A moment bootstrap for the attractive Hubbard model on the checkerboard lattice at n = 1

Spin-½ electrons move on an infinite two-dimensional lattice with sites A and B in each cell. Each cell's bonds, with the far end's cell offset in brackets, are of two types:
  α (sides): A–B, A–B(1,0), B–A(0,1), A–B(1,−1), with t = 1
  β (diagonals): A–A(1,0), B–B(0,1), with t = 0.25
Each site has six bonds.

  H = −Σ_bonds t T_ij + Σ_sites U d_i,

with T_ij = Σ_σ (c†_iσ c_jσ + h.c.), n_i = n_i↑ + n_i↓ and d_i = n_i↑ n_i↓. Here U = −6. There is n = 1 electron per site, and e is the ground-state energy per site. Which families of operators raise the lower bound on e most?

Bounds on e are rounded outwards (lower ones down, upper ones up). Gaps and percentages come from the rounded bounds.

For any operators O_a, the matrix ⟨O_a† O_b⟩ is positive semidefinite. The expectation values (moments) of a ground state averaged over the symmetries of H obey this. So the least energy of all symmetric moments that do, and that have the given density, is a lower bound, which a sum of squares certifies. Sites are named by position, so B10 is site B of cell (1,0). The equation of motion
  [c↑(A11), H] = −0.25 [c↑(A01) + c↑(A21)] − [c↑(B10) + c↑(B11) + c↑(B20) + c↑(B21)] − 6 n↓(A11) c↑(A11)
suggests which O to try.

Positive density matrices on single bonds, kept throughout, give e ≥ −6.2435. At that optimum the amplitudes g = ⟨c†_i↑ c_j↑⟩ around a site have Σg² = 6 × 0.4743² ≈ 1.350, above Pauli's limit ⟨n↑⟩(1 − ⟨n↑⟩) = 0.500 × 0.500 ≈ 0.250. Operators are taken from windows: those of radius 0 to 2, counted in bonds, around the sites A01 B10 A11 hold 3, 13 and 33 sites. Taking as O every c_i and c†_i in the largest window gives −4.5605. That optimum has Σg² = 4 × 0.203² + 2 × 0.063² ≈ 0.173. The site is empty, spin up, spin down or doubly occupied with probabilities 0.4784, 0.0216, 0.0216 and 0.4784, for which Cauchy–Schwarz allows 0.0216(√0.4784 + √0.4784)² ≈ 0.041, so no state has these moments. Adding b_iσ = (2n_i,−σ − 1)c_iσ gives −3.8830. With windows of radius 0, 1 and 2 this bound is −4.7484, −3.9082 and −3.8830.

Upper bounds come from trial states. Uncorrelated sites, filled at random so as to minimize just the on-site terms, have energy −3. A BCS state (on-site pair amplitudes up to 0.41, densities that differ by up to 0.10 on equivalent sites) gives e ≤ −3.6096. Separate strips holding 7/9 of the bonds, in matrix-product states of bond dimension 120, give e ≤ −3.5796. A gap is the distance from a lower bound to −3.6096, relative to the energy −3 + 3.6096 = 0.6096 gained over the uncorrelated sites.

Each round now tries every remaining family and keeps the best. One-site operators fill the window of radius 1, and the others that of radius 0, which has 3 bonds. Here a pair i, j is a bond; a triple i, j, k is any three connected sites; ñ_i = n_i − 1; S is the spin. Adjoints and all spin components are included. The 4-site ρ is the density matrix of the sites A01 B10 A11 B11. A ground state also has ⟨[H, O]⟩ = 0, which is tried for number-conserving O of low degree whose equation needs no new moments. Each entry is the rise of the rounded lower bound, in percent of the distance 0.2734 from −3.8830 to the upper bound, and 0 stands for anything under 0.05.
family | new moments at first | round 1 | round 2 | round 3 | round 4 | round 5 | round 6
{n_i, n_i², S_i, c†_i c_j} | 80 | 0 | 0 | 0 | 0 | 0 | 0
{c_i c_i, c_i c_j} | 26 | 0 | 0 | 0 | 0 | 0 | 0
ñ_i c_j | 107 | 5.7 | 7.2 | kept | kept | kept | kept
S_i c_j | 108 | 3.4 | 1.1 | 1.1 | 2.6 | kept | kept
c†_i c_j c_j | 110 | 3.3 | 4.2 | 4.4 | kept | kept | kept
S_i S_j | 2 | 0 | 0 | 0 | 0 | 0 | 0
{c†_i b_j, b†_i b_j} | 26 | 0 | 0 | 0 | 0 | 0 | 0
S_i b_j | 108 | 5.3 | 1.0 | 0.4 | 0.3 | 1.0 | kept
ñ_i b_j | 107 | 7.8 | kept | kept | kept | kept | kept
c†_i c_j c_k | 193 | 0.2 | 0 | 0.1 | 0.1 | 0.2 | 0.1
ñ_i ñ_j c_k | 111 | 0 | 0.2 | 0 | 0.1 | 0 | 0
4-site ρ | 157 | 0 | 0.1 | 0.5 | 0.6 | 0.9 | 0.5
⟨[H, O]⟩ = 0 | 0 | 0 | 0 | 0 | 0 | 0.4 | 0.4
Once c†_i c_j c_j is in, the gain from S_i c_j grows from 1.1% to 2.6%. Most of what S_i b_j offered in round 1 is also supplied by ñ_i b_j. Most of what S_i c_j offered in round 1 is also supplied by ñ_i b_j.

In the ladder each row adds to those above it. The last columns are some uncertified means at one optimum. Sums and limits use their unrounded values.
added | moments | largest matrix | seconds for this solve alone | lower bound | gap | d_i | T_ij on α | T_ij on β | S_i·S_j on α | S_i·S_j on β | Σg² | its Cauchy–Schwarz limit
bonds only | 18 | 4 | <0.1 | −6.2435 | 432% | 0.329 | 1.897 | 1.897 | −0.256 | −0.256 | 1.350 | 0.225
c_i | 44 | 33 | <0.1 | −4.5605 | 156% | 0.478 | 0.814 | 0.253 | −0.032 | −0.010 | 0.173 | 0.041
b_i | 102 | 66 | 0.2 | −3.8830 | 45% | 0.425 | 0.645 | 0.176 | −0.050 | −0.011 | 0.108 | 0.128
ñ_i b_j | 209 | 72 | 0.3 | −3.8617 | 41% | 0.421 | 0.651 | 0.147 | −0.038 | −0.009 | 0.109 | 0.134
ñ_i c_j | 312 | 78 | 0.3 | −3.8421 | 38% | 0.418 | 0.649 | 0.146 | −0.027 | −0.003 | 0.108 | 0.137
c†_i c_j c_j | 420 | 84 | 0.3 | −3.8301 | 36% | 0.418 | 0.641 | 0.157 | −0.035 | −0.003 | 0.106 | 0.137
S_i c_j | 528 | 90 | 0.7 | −3.8230 | 35% | 0.418 | 0.637 | 0.153 | −0.029 | −0.003 | 0.104 | 0.137
S_i b_j | 624 | 96 | 0.5 | −3.8202 | 35% | 0.418 | 0.636 | 0.150 | −0.030 | −0.004 | 0.104 | 0.137
4-site ρ | 744 | 96 | 1 | −3.8189 | 34% | 0.418 | 0.637 | 0.147 | −0.030 | −0.004 | 0.104 | 0.137
all the others at once | 1162 | 105 | 2 | −3.8162 | 34% | 0.422 | 0.627 | 0.132 | −0.028 | −0.004 | 0.100 | 0.132
A spin with six neighbours has Σ_j S_i·S_j ≥ −2. In the row 'c_i', a site holds a spin with probability 0.043, which allows −0.086, yet the sum is −0.149. The later rows respect this to 0.01.

From the bound −3.8189 after round 6, leaving out c_i costs 0.3516; b_i costs 0.2654; ñ_i c_j costs 0.0156; c†_i c_j c_j costs 0.0133; ñ_i b_j costs 0.0091; S_i c_j costs 0.0089; S_i b_j costs 0.0016; 4-site ρ costs 0.0013.

The gap 0.2066 of the best bound splits among the terms of H by the difference of their uncertified means:
term | coefficient per site | mean in the bound | in the best trial state | part of the gap
d_i | −6 | 0.42150 | 0.41897 | 0.0152
T_ij on α bonds | −2 | 0.62712 | 0.53094 | 0.1924
T_ij on β bonds | −0.25 | 0.13162 | 0.13570 | −0.0010

Result: −3.8162 ≤ e ≤ −3.6096, a gap of 34%.